Ground-state energy in 3 dimensions of jellium with the softened repulsion 1/(r² + 0.25)

Identical classical particles lie in 3 dimensions at mean density 1, with the pair energy v(r) = 1/(r² + 0.25). A uniform neutralizing background removes the k = 0 Fourier component. Bound e₀, the infimum of the energy per particle e over all periodic configurations, with any cell and any number of particles in it.

Bounds are rounded outwards (lower ones down, upper ones up). Gaps come from the printed bounds.

The potential is a mixture of Gaussians, v = ∫ exp(−τr²) dμ with dμ = exp(−0.25τ) dτ. Each is positive and has a positive transform, so it contributes at least the larger of 0 and [(π/τ)^(3/2) − 1]/2, before the background is subtracted. So split v at τ = π into the narrow part s and the wide part w, with ŵ(k) = ∫₀^π (π/τ)^(3/2) exp(−π²k²/τ) dμ. Poisson summation gives
e = b + ½ Σ n s(r) + ½ Σ m ŵ(k),
where n is the mean number of partners at distance r, m ≥ 0 is the Bragg intensity at |k| > 0 (1 for each reciprocal vector of a lattice), and transforms use exp(−2πik·x). Both sums are nonnegative, as in Onsager's argument, so e₀ ≥ b = [−ŝ(0) − w(0)]/2 ≈ (−0.7912247 − 2.1762475)/2, which rounds down to −1.483737.

Crystals, with both sums taken over all shells and their tails bounded:
crystal | first two r (n) | ½ Σ n s | first two k (m) | ½ Σ m ŵ | e, at most
bcc | 1.091 (8), 1.26 (6) | 0.035187 | 1.122 (12), 1.587 (6) | 0.043127 | −1.40542
fcc | 1.122 (12), 1.587 (6) | 0.03479 | 1.091 (8), 1.26 (6) | 0.04378 | −1.40516
ideal hcp | 1.122 (12), 1.587 (6) | 0.03479 | 1.029 (1.5), 1.091 (2) | 0.04387 | −1.40507
A15 | 1 (1.5), 1.118 (6) | 0.03685 | 1 (1.5), 1.118 (6) | 0.04614 | −1.40074
simple cubic | 1 (6), 1.414 (12) | 0.049604 | 1 (6), 1.414 (12) | 0.063994 | −1.37013
diamond | 0.866 (4), 1.414 (12) | 0.08886 | 0.866 (4), 1.414 (12) | 0.12250 | −1.27237

The sums can't both be small. For any radial Schwartz function g, Σ n g(r) − Σ m ĝ(k) = ĝ(0) − g(0), so g ≤ s and ĝ ≥ −ŵ give Cohn and Kumar's bound e₀ ≥ b + [ĝ(0) − g(0)]/2. One shell, the same in r and k, satisfies this identity for every cubic in x = πr² times e⁻ˣ if 8x² − 42x + 35 = 0 and n = m = eˣ/((4/3)x − 1). The larger root is x = 4.211, so r = 1.1578 and n = 14.61. A cubic can thus gain at most (14.61/2)(0.004252 + 0.005216), which rounds up to 0.0692. With x = πr² and y = πk², the transform takes x, x², x³ times e⁻ˣ to 1.5 − y, 3.75 − 5y + y², 13.125 − 26.25y + 10.5y² − y³ times e⁻ʸ. So
g = (−0.1176 + 0.03494x + 0.06394x² − 0.01175x³) e⁻ˣ has
ĝ = (0.02036625 − 0.0462025y − 0.059435y² + 0.01175y³) e⁻ʸ.
Interval arithmetic proves both inequalities for this pair, which gains 0.068983125: e₀ ≥ −1.4148.

Optimized polynomials, verified in the same way. Gaps are relative to the correlation energy, 1.405, by which the upper bound undercuts the 0 of uncorrelated particles. The shells (uncertified) are the first with a weight over 0.001 in the relaxed optimum, the cheapest n, m ≥ 0 that obey Poisson's formula to that degree. No configuration need have them.
degree | r (n) | k (m) | lower bound | gap | seconds
3 | 1.158 (14.6) | 1.158 (14.6) | −1.41457 | 0.65% | 0.07
7 | 1.144 (13.5), 1.918 (33.5) | 1.144 (13.5), 1.918 (33.5) | −1.41111 | 0.40% | 0.1
11 | 1.142 (13.4), 1.886 (27.8) | 1.142 (13.4), 1.886 (27.8) | −1.41082 | 0.38% | 0.1
19 | 1.142 (13.4), 1.871 (25) | 1.142 (13.4), 1.871 (25) | −1.41072 | 0.38% | 0.2
31 | 1.142 (13.4), 1.871 (24.9) | 1.142 (13.4), 1.871 (24.9) | −1.41072 | 0.38% | 0.2
So −1.41072 ≤ e₀ ≤ −1.40542.

On the bcc crystal, the slack n (s − g)/2 or m (ŵ + ĝ)/2 of the last g is shared as 25.6% at r = 1.091, 37.6% at r = 1.26, 2.5% at r = 1.782, 5.3% at k = 1.122, 26.0% at k = 1.587, 1.0% at k = 1.944 and 2.0% farther out.

With the g of degree 31, Σ n (s − g) is at most twice the gap of 0.00530 in any configuration at least as good as the best crystal here. For r ≤ 0.9, s − g ≥ 0.017, so a particle averages at most 0.63 partners there, where an ideal gas has 3.1.